Concavity in a coupling for the quantum Fredrickson–Andersen model on a square

The bonds ⟨ij⟩ are 1–2, 1–4, 2–3, 3–4. Each site is 0 or 1 (excited, at energy δ), and at least one is excited. A site flips with amplitude −g times its number of excited neighbours. Bound the lowest eigenvalue E(δ) over the whole range given, and at its midpoint the ground-state mean O of dH/dδ, which is the number of excited sites.
  (a) g = 2; 2 ≤ δ ≤ 4
  (b) g = 2; 0 ≤ δ ≤ 6

Bounds are rounded outwards (lower ones down, upper ones up). Percentages come from the rounded numbers as printed.

(a) No off-diagonal element is positive, so by Perron–Frobenius some ground state is nonnegative and has every symmetry. Up to the site permutations (1 2 3 4) and (1 3), the amplitudes (with their weights) are ψ₁ on 1000 (4), ψ₂ on 1100 (4), ψ₃ on 1010 (2), ψ₄ on 1110 (4), ψ₅ on 1111 (1). The weight w counts the configurations that share an amplitude. H is symmetric for the squared norm Σ wψ², and ⟨H⟩ = Σ wψ(Hψ)/Σ wψ². On the amplitudes, H acts as
  (Hψ)₁ = δψ₁ − 4ψ₂
  (Hψ)₂ = −4ψ₁ + 2δψ₂ − 4ψ₄
  (Hψ)₃ = 2δψ₃ − 8ψ₄
  (Hψ)₄ = −4ψ₂ − 4ψ₃ + 3δψ₄ − 4ψ₅
  (Hψ)₅ = −16ψ₄ + 4δψ₅

For any positive ψ, the lowest level is a weighted average of the entry-by-entry ratios Hψ/ψ, as the overlap of ψ with that nonnegative ground state shows. So the least ratio is a lower bound (Barta). Barta's bound at the two ends:
  at δ = 2, ψ = (17, 29, 42, 47, 58) gives Hψ = (−82, −140, −208, −234, −288) and E ≥ −234/47 ≥ −4.98
  at δ = 4, ψ = (1, 1, 1, 1, 1) gives Hψ = (0, 0, 0, 0, 0) and E ≥ 0
A minimum of linear functions is concave, so in between E lies above the chord through these bounds: E ≥ −9.96 + 2.49δ.

The trial state (6, 8, 11, 11, 12) gives
  E ≤ [−768 − 2176 − 1936 − 5456 − 2112 + (144 + 512 + 484 + 1452 + 576)δ]/(144 + 256 + 242 + 484 + 144) = (−12448 + 3168δ)/1270,
so −2.490 ≤ E(3) ≤ −2.31. The midpoint's ground state is a trial state at both ends, so E(midpoint ± s) ≤ E(midpoint) ± sO. Thus (2.31) ≤ O ≤ (−2.31 + 4.98), or 2.310 ≤ O ≤ 2.670. Numerically (uncertified) E(3) ≈ −2.323 and O ≈ 2.490, so the range is 14% of |O|.

(b) Now
  (Hψ)₁ = δψ₁ − 4ψ₂
  (Hψ)₂ = −4ψ₁ + 2δψ₂ − 4ψ₄
  (Hψ)₃ = 2δψ₃ − 8ψ₄
  (Hψ)₄ = −4ψ₂ − 4ψ₃ + 3δψ₄ − 4ψ₅
  (Hψ)₅ = −16ψ₄ + 4δψ₅

Barta's bound at the two ends:
  at δ = 0, ψ = (6, 16, 28, 37, 55) gives Hψ = (−64, −172, −296, −396, −592) and E ≥ −592/55 ≥ −10.77
  at δ = 6, ψ = (57, 36, 18, 19, 15) gives Hψ = (198, 128, 64, 66, 56) and E ≥ 66/19 ≥ 3.47
The chord gives E ≥ −10.77 + 2.373δ, with its left end kept and its slope rounded down.

The trial state (6, 8, 11, 11, 12) gives
  E ≤ [−768 − 2176 − 1936 − 5456 − 2112 + (144 + 512 + 484 + 1452 + 576)δ]/(144 + 256 + 242 + 484 + 144) = (−12448 + 3168δ)/1270,
so −3.651 ≤ E(3) ≤ −2.31. The ends then give (3.47 + 2.31)/3 ≤ O ≤ (−2.31 + 10.77)/3, or 1.926 ≤ O ≤ 2.820. Numerically E(3) ≈ −2.323 and O ≈ 2.490, so the range is 36% of |O|.